Bound states of a network with eight attractive vertices and one lead

The wires are BC, CE, CF, DI, FG, FH of length 1; AB, AD, BD, EG, GJ, HI of length 2. A half-infinite lead starts at G. A continuous ψ has the energy ∫ψ′² + Σαψ(vertex)², with α = −2 at A, B, C, D, E, G, H and I; α = 0 at F and J. Count the levels λ = −κ² below the continuum, and bound them.

Bounds on λ and κ are rounded outwards (lower ones down, upper ones up), and for the supersolution κ coth κℓ is rounded down and κ/sinh κℓ up. Percentages and factors come from the printed bounds, and are rounded up.

For given vertex values, named after the vertices, the least energy is approached with ψ linear on the wires and nearly constant on the leads:

−A² + C² − E²/2 + 3F² − H²/2 − I²/2 + J²/2 − AB − AD − 2BC − BD − 2CE − 2CF − 2DI − EG − 2FG − 2FH − GJ − HI
= (1/2)(J − G)² − (A + B/2 + D/2)² + (1/4)(B − 4C − D)² − (1/2)(E + 2C + G)² − (1/2)(H + 2F + I)² − (C + D + F − G)² + (G − D − 2F)² + 2(F − D/2 + I/2)² − (1/2)(D + I)².

With five negative squares, there are exactly five negative levels. Only nine squares appear, so there is also a bounded solution at exactly zero energy.

Cutting every wire at its midpoint lowers all levels, and forcing ψ = 0 at a vertex's neighbours raises the lowest. Either way, each attractive vertex is left at the centre of a star, whose κ solves one equation.

vertex | cut star | pinned star
A | κ[2 tanh(κ)] = 2, κ ≤ 1.2 | κ[2 coth(2κ)] = 2, κ ≥ 0.957
B, D | κ[tanh(κ/2) + 2 tanh(κ)] = 2, κ ≤ 1.005 | unbound: Σ1/ℓ = 2 ≥ 2
C | κ[3 tanh(κ/2)] = 2, κ ≤ 1.223 | unbound: Σ1/ℓ = 3 ≥ 2
E, H, I | κ[tanh(κ/2) + tanh(κ)] = 2, κ ≤ 1.362 | κ[coth(κ) + coth(2κ)] = 2, κ ≥ 0.742
G | κ[1 + tanh(κ/2) + 2 tanh(κ)] = 2, κ ≤ 0.758 | unbound: Σ1/ℓ = 2 ≥ 2

So −1.86 ≤ λ₁ ≤ −0.915.

For given vertex values, the least energy plus κ²∫ψ² is a quadratic form. Its matrix Q has the diagonal α + κ×(leads) + Σκ coth κℓ and the off-diagonals −κ/sinh κℓ. At κ = 1.17, (κ coth κℓ, κ/sinh κℓ) is (1.419, 0.804) for ℓ = 1; (1.191, 0.228) for ℓ = 2. Rounded down and applied to (27, 17, 22, 28, 32, 12, 6, 35, 50, 2), Q gives

A: 0.382×27 − 0.228×(17 + 28) = 0.054
B: 1.801×17 − 0.228×(27 + 28) − 0.804×22 = 0.389
C: 2.257×22 − 0.804×(17 + 32 + 12) = 0.61
D: 1.801×28 − 0.228×(27 + 17) − 0.804×50 = 0.196
E: 0.610×32 − 0.804×22 − 0.228×6 = 0.464
F: 4.257×12 − 0.804×(22 + 6 + 35) = 0.432
G: 2.971×6 − 0.228×(32 + 2) − 0.804×12 = 0.426
H: 0.610×35 − 0.804×12 − 0.228×50 = 0.302
I: 0.610×50 − 0.804×28 − 0.228×35 = 0.008
J: 1.191×2 − 0.228×6 = 1.014

Such a positive vector with no negative row (a supersolution) makes Q positive semidefinite, so λ₁ ≥ −1.3689. In general Q has one negative pivot for each level below −κ². Take the pivots from A to J.

At κ = 1.166 they are 0.376, 1.65, 1.86, 1.56, 0.253, 3.41, 2.38, 0.385, 0.0038, 1.02, and at 1.165 the negative one is I's −0.0025, so −1.3596 ≤ λ₁ ≤ −1.3572.
At κ = 1.079 they are 0.216, 1.28, 1.55, 0.967, −0.013, 21.3, 4.17, 0.411, 0.0055, 0.545, and at 1.078 the negative ones are E's −0.018 and I's −0.0047, so −1.1643 ≤ λ₂ ≤ −1.1620.
At κ = 1 they are 0.075, 0.369, −0.023, 382, 0.0076, −11.8, 7.27, 0.286, 0.032, 0.875, and at 0.999 the negative ones are C's −0.20, F's −59 and I's −0.0070, so −1.0000 ≤ λ₃ ≤ −0.9980.
At κ = 0.775 they are −0.304, 1.28, 0.936, 1.28, −0.838, 3.62, 1.72, −0.197, 0.0036, 0.201, and at 0.774 the negative ones are A's −0.31, E's −0.84, H's −0.20 and I's −0.0036, so −0.6007 ≤ λ₄ ≤ −0.5990.
At κ = 0.376 they are −0.818, 0.482, −0.838, 0.597, 0.396, 2.45, 0.075, −0.775, −13.6, 0.0052, and at 0.375 the negative ones are A's −0.82, C's −0.84, H's −0.78, I's −16 and J's −0.0050, so −0.14138 ≤ λ₅ ≤ −0.14062.

Against those upper bounds, κ² of the deepest cut stars overstates the binding energies by at most 37%, 60%, 86%, a factor of 2.5 and a factor of 11, and the supersolution, with κ set just above the numerical ground state's, overstates the first by at most 0.87%.